Three lower bounds compared for a sech-type well in two-dimensional hyperbolic space

(a) A particle in two-dimensional hyperbolic space of curvature −1 has H = −∇² + V with V = −8 sech⁴r − 10 sech⁶r (ħ²/2m = 1), where r is the distance from a fixed point. E₀ is its lowest energy. Bound E₀ by a solvable potential, by a factorization and by Temple's inequality.
(b) As in (a), with V = −20 sech⁴r − 10 sech⁶r.

Bounds are rounded outwards (lower ones down, upper ones up), and energy variances are rounded up. Gaps, percentages and ratios of misses come from the rounded numbers as printed.

(a) The ground state has no node, so work among radial states. Here ∇²ψ = ψ″ + ψ′ coth r, with weight sinh r. Put y = sech²r ∈ (0, 1], so that y′ = −2y tanh r, tanh²r = 1 − y and V = −8y² − 10y³.

The Pöschl–Teller potential V₀ = −154y/9 has levels eₙ = 1/4 − (19/6 − 2n)² for n < 19/12, and a continuum from 1/4. Since
  V − V₀ + 8/9 = 8/9 + 154y/9 − 8y² − 10y³ = (1 − y)(8/9 + 18y + 10y²) ≥ 0
min–max gives E₀ ≥ −88/9 − 8/9 = −32/3.

For real W(r), integrating ‖ψ′ + Wψ‖² by parts gives H = A†A + U, with A = d/dr + W and U = V + div W − W², where div W = W′ + W coth r. As A†A ≥ 0, E₀ ≥ inf U, and a number lies under U if the difference can be written with no negative term. With W = (a + by) tanh r, U = a − a² + (a² − 2ab + a − b)y + (2ab − b² + 3b − 8)y² + (b² − 10)y³, and inf U is largest near a = 2.90 and b = 2.57. For W = (44/15 + 38y/15) tanh r,
  div W = 44/15 + 2y/5 + 38y²/5 and W² = 1936/225 + 1408y/225 − 76y²/9 − 1444y³/225
  U = −1276/225 − 1318y/225 + 362y²/45 − 806y³/225
  U + 106/15 = (1 − y)[(806/225)(y − 251/403)² + 12/2015] ≥ 0
so E₀ ≥ −106/15 > −7.067.

Let E₁ be the bottom of the rest of the spectrum in this sector. The Pöschl–Teller potential V₀ = −285y/16 has levels eₙ = 1/4 − (13/4 − 2n)² for n < 13/8, and a continuum from 1/4. Since
  V − V₀ + 1/5 = 1/5 + 285y/16 − 8y² − 10y³ = (1 − y)(3/16 + 18y + 10y²) + 1/80 ≥ 0
min–max gives E₁ ≥ −21/16 − 1/5 = −121/80 > −5/3. If E₁ ≥ ρ, then (H − E₀)(H − ρ) ≥ 0, so a state of mean energy η < ρ and variance σ² gives Temple's bounds η − σ²/(ρ − η) ≤ E₀ ≤ η.

For ψ = (1 + 2y)φ with φ = (sech r)^(7/2), (H + 7)ψ = (−7/4 − 79y/4 + 127y²/2 − 26y³ − 20y⁴)φ. Averaging over the normalized φ², ⟨yⁿ⁺¹⟩/⟨yⁿ⟩ = (n + 3)/(n + 4), so ⟨y⟩ = 3/4, ⟨y²⟩ = 3/5, ⟨y³⟩ = 1/2, ⟨y⁴⟩ = 3/7, ⟨y⁵⟩ = 3/8, ⟨y⁶⟩ = 1/3, ⟨y⁷⟩ = 3/10 and ⟨y⁸⟩ = 3/11. Then
  ‖ψ‖² = ⟨1 + 4y + 4y²⟩ = 1 + 3 + 12/5 = 32/5
  (ψ, (H + 7)ψ) = ⟨−7/4 − 93y/4 + 24y² + 101y³ − 72y⁴ − 40y⁵⟩ = −7/4 − 279/16 + 72/5 + 101/2 − 216/7 − 15 = −81/560
  ‖(H + 7)ψ‖² = ⟨49/16 + 553y/8 + 2685y²/16 − 9669y³/4 + 20517y⁴/4 − 2512y⁵ − 1864y⁶ + 1040y⁷ + 400y⁸⟩ = 49/16 + 1659/32 + 1611/16 − 9669/8 + 8793/4 − 942 − 1864/3 + 312 + 1200/11 = 3143/1056
so η = −7 + (−81/560)/(32/5) = −25169/3584 and σ² = (3143/1056)/(32/5) − (81/3584)² < 0.465. Thus E₀ ≥ −25169/3584 − 0.465/(−5/3 + 25169/3584) > −7.110.

So −7.067 ≤ E₀ ≤ −7.022, a gap of 0.62% of the binding energy (7.29 below the continuum at 1/4). Numerically (uncertified) E₀ ≈ −7.0385. On the same scale the lower bounds −10.667, −7.067 and −7.110 miss it by 50%, 0.39% and 0.98%, and the upper by 0.23%. Here the factorization comes 0.0715/0.0285 ≈ 2.5 times closer than Temple's inequality.

(b) Put y = sech²r ∈ (0, 1], so that y′ = −2y tanh r, tanh²r = 1 − y and V = −20y² − 10y³.

The Pöschl–Teller potential V₀ = −30y has levels eₙ = 1/4 − (9/2 − 2n)² for n < 9/4, and a continuum from 1/4. Since
  V − V₀ = 30y − 20y² − 10y³ = y(1 − y)(30 + 10y) ≥ 0
min–max gives E₀ ≥ −20.

With W = ay tanh r, U = −ay + (−a² + 3a − 20)y² + (a² − 10)y³, and inf U is largest near a = 7.16. For W = 7y tanh r,
  div W = 21y² − 7y and W² = 49y² − 49y³
  U = −7y − 48y² + 39y³
  U + 84/5 = 84/5 − 7y − 48y² + 39y³ = (y − 7/8)²(6397/608 + 39y) + (5915/608)(y − 493/520)² ≥ 0
so E₀ ≥ −84/5 = −16.8.

With the same comparison to V₀ = −30y, min–max gives E₁ ≥ −6.

For ψ = φ = (sech r)^(13/2), (H + 143/4)ψ = (195y/4 − 20y² − 10y³)φ. Averaging over the normalized φ², ⟨yⁿ⁺¹⟩/⟨yⁿ⟩ = (n + 6)/(n + 7), so ⟨y⟩ = 6/7, ⟨y²⟩ = 3/4, ⟨y³⟩ = 2/3, ⟨y⁴⟩ = 3/5, ⟨y⁵⟩ = 6/11 and ⟨y⁶⟩ = 1/2. Then
  (ψ, (H + 143/4)ψ) = ⟨195y/4 − 20y² − 10y³⟩ = 585/14 − 15 − 20/3 = 845/42
  ‖(H + 143/4)ψ‖² = ⟨38025y²/16 − 1950y³ − 575y⁴ + 400y⁵ + 100y⁶⟩ = 114075/64 − 1300 − 345 + 2400/11 + 50 = 285545/704
so η = −143/4 + 845/42 = −1313/84 and σ² = 285545/704 − (845/42)² < 0.828. Thus E₀ ≥ −1313/84 − 0.828/(−6 + 1313/84) > −15.717.

So −15.717 ≤ E₀ ≤ −15.630, a gap of 0.61% of the zero-point energy (14.3). Numerically (uncertified) E₀ ≈ −15.6538. On the same scale the lower bounds −20.000, −16.800 and −15.717 miss it by 30%, 8.0% and 0.44%, and the upper by 0.17%. Here Temple's inequality comes 1.1462/0.0632 ≈ 18 times closer than the factorization.